A one-dimensional mixture of two Bose gases and one Fermi gas with contact repulsion

Spinless particles fill an infinite line, with ħ = 1, total density 1 and pair potentials λc δ(x − x′). We bound the ground-state energy per particle, E, at λ = 0.02, 0.1, 1 and 10.

Species | Density | Mass | c with A | c with B | c with C
A (boson) | 0.3 | 1 | 5 | 1 | 0
B (boson) | 0.4 | 1 | 1 | 2 | 2
C (fermion) | 0.3 | 1 | 0 | 2 | –

Bounds on E and e(γ) are rounded outwards (lower ones down, upper ones up). Gaps come from the printed numbers.

A Lieb–Liniger gas of density n, inverse mass μ and coupling g has the energy density μn³e(γ)/2, with γ = g/(μn). Here e rises from γ at weak coupling to π²/3, and is enclosed from its integral equation, at the unrounded γ. The lowest state of any symmetry is bosonic, so this is a lower bound for any set of species that share μ and g. Split H into such pieces, where the μ's of those that hold a species add to at most its 1/mass, and the g's of those that hold a pair to at most its λc. The pieces' energies add to a lower bound. Like fermions never meet, so their coupling counts as ∞.

λ | Piece | n | μ | g | γ | e(γ) ≥ | Energy
0.02 | AB | 0.7 | 0.4 | 0.02 | 0.0714 | 0.06365 | 0.00437
0.02 | BC | 0.7 | 0.019 | 0.02 | 1.50 | 0.8637 | 0.00281
0.02 | A | 0.3 | 0.6 | 0.08 | 0.444 | 0.3313 | 0.00268
0.02 | C | 0.3 | 0.981 | ∞ | ∞ | 3.289 | 0.04356
So E ≥ 0.0534. Unused coupling: BC 0.02.
0.1 | AB | 0.7 | 0.43 | 0.1 | 0.332 | 0.2580 | 0.01903
0.1 | BC | 0.7 | 0.093 | 0.1 | 1.54 | 0.8768 | 0.01398
0.1 | A | 0.3 | 0.57 | 0.4 | 2.34 | 1.162 | 0.00894
0.1 | C | 0.3 | 0.907 | ∞ | ∞ | 3.289 | 0.04027
So E ≥ 0.0822. Unused coupling: BC 0.1.
1 | AB | 0.7 | 0.53 | 1 | 2.70 | 1.268 | 0.1153
1 | BC | 0.7 | 0.467 | 1 | 3.06 | 1.367 | 0.1095
1 | A | 0.3 | 0.47 | 4 | 28.4 | 2.872 | 0.0182
1 | C | 0.3 | 0.533 | ∞ | ∞ | 3.289 | 0.0237
So E ≥ 0.266. Unused coupling: BC 1.
10 | AB | 0.7 | 0.51 | 10 | 28.0 | 2.868 | 0.2508
10 | BC | 0.7 | 0.486 | 10 | 29.4 | 2.885 | 0.2405
10 | A | 0.3 | 0.49 | 40 | 272 | 3.242 | 0.0214
10 | C | 0.3 | 0.514 | ∞ | ∞ | 3.289 | 0.0228
So E ≥ 0.535. Unused coupling: BC 10.

From above, a group of species shares one Lieb–Liniger wavefunction, with μ averaged over its particles and g over its pairs. Groups that overlap are independent, and add the mean field λc n n′ for each two of their species. Separate domains divide the line; n is then the density inside one, and its energy is weighted by its share.

λ | Group | Domain (share) | n | μ | g | γ | e(γ) ≤ | Energy
0.02 | A | 1 (1) | 0.3 | 1 | 0.1 | 0.333 | 0.25883 | 0.00349
0.02 | B | 1 (1) | 0.4 | 1 | 0.04 | 0.100 | 0.087231 | 0.00279
0.02 | C | 1 (1) | 0.3 | 1 | ∞ | ∞ | 3.2899 | 0.04441
Mean field adds 0.00720, so E ≤ 0.0579.
0.1 | A | 1 (1) | 0.3 | 1 | 0.5 | 1.67 | 0.9284 | 0.01253
0.1 | B | 1 (1) | 0.4 | 1 | 0.2 | 0.500 | 0.3660 | 0.01171
0.1 | C | 1 (1) | 0.3 | 1 | ∞ | ∞ | 3.290 | 0.04442
Mean field adds 0.03600, so E ≤ 0.1047.
1 | A | 1 (0.59) | 30/59 | 1 | 5 | 9.83 | 2.2990 | 0.08916
1 | C | 1 (0.59) | 30/59 | 1 | ∞ | ∞ | 3.2899 | 0.12759
1 | B | 2 (0.41) | 40/41 | 1 | 2 | 2.05 | 1.0677 | 0.20325
So E ≤ 0.420.
10 | A | 1 (0.5) | 0.6 | 1 | 50 | 83.3 | 3.138 | 0.1695
10 | C | 1 (0.5) | 0.6 | 1 | ∞ | ∞ | 3.290 | 0.1777
10 | B | 2 (0.5) | 0.8 | 1 | 20 | 25.0 | 2.824 | 0.3615
So E ≤ 0.709.

Method | λ = 0.02 | λ = 0.1 | λ = 1 | λ = 10
E ≥, pieces of one species (0.03 s per λ) | 0.0506 | 0.0686 | 0.136 | 0.185
E ≥, pieces of up to two species (0.05 s) | 0.0534 | 0.0822 | 0.266 | 0.535
E ≥, pieces of up to three species (0.04 s) | 0.0534 | 0.0822 | 0.266 | 0.535
E ≤, all independent | 0.0579 | 0.1047 | 0.497 | 3.786
E ≤, one group | 1.6450 | 1.6450 | 1.645 | 1.645
E ≤, all apart | 0.1359 | 0.2798 | 0.850 | 1.489
E ≤, best grouping | 0.0579 | 0.1047 | 0.420 | 0.709
best gap/upper bound | 7.8% | 21% | 37% | 25%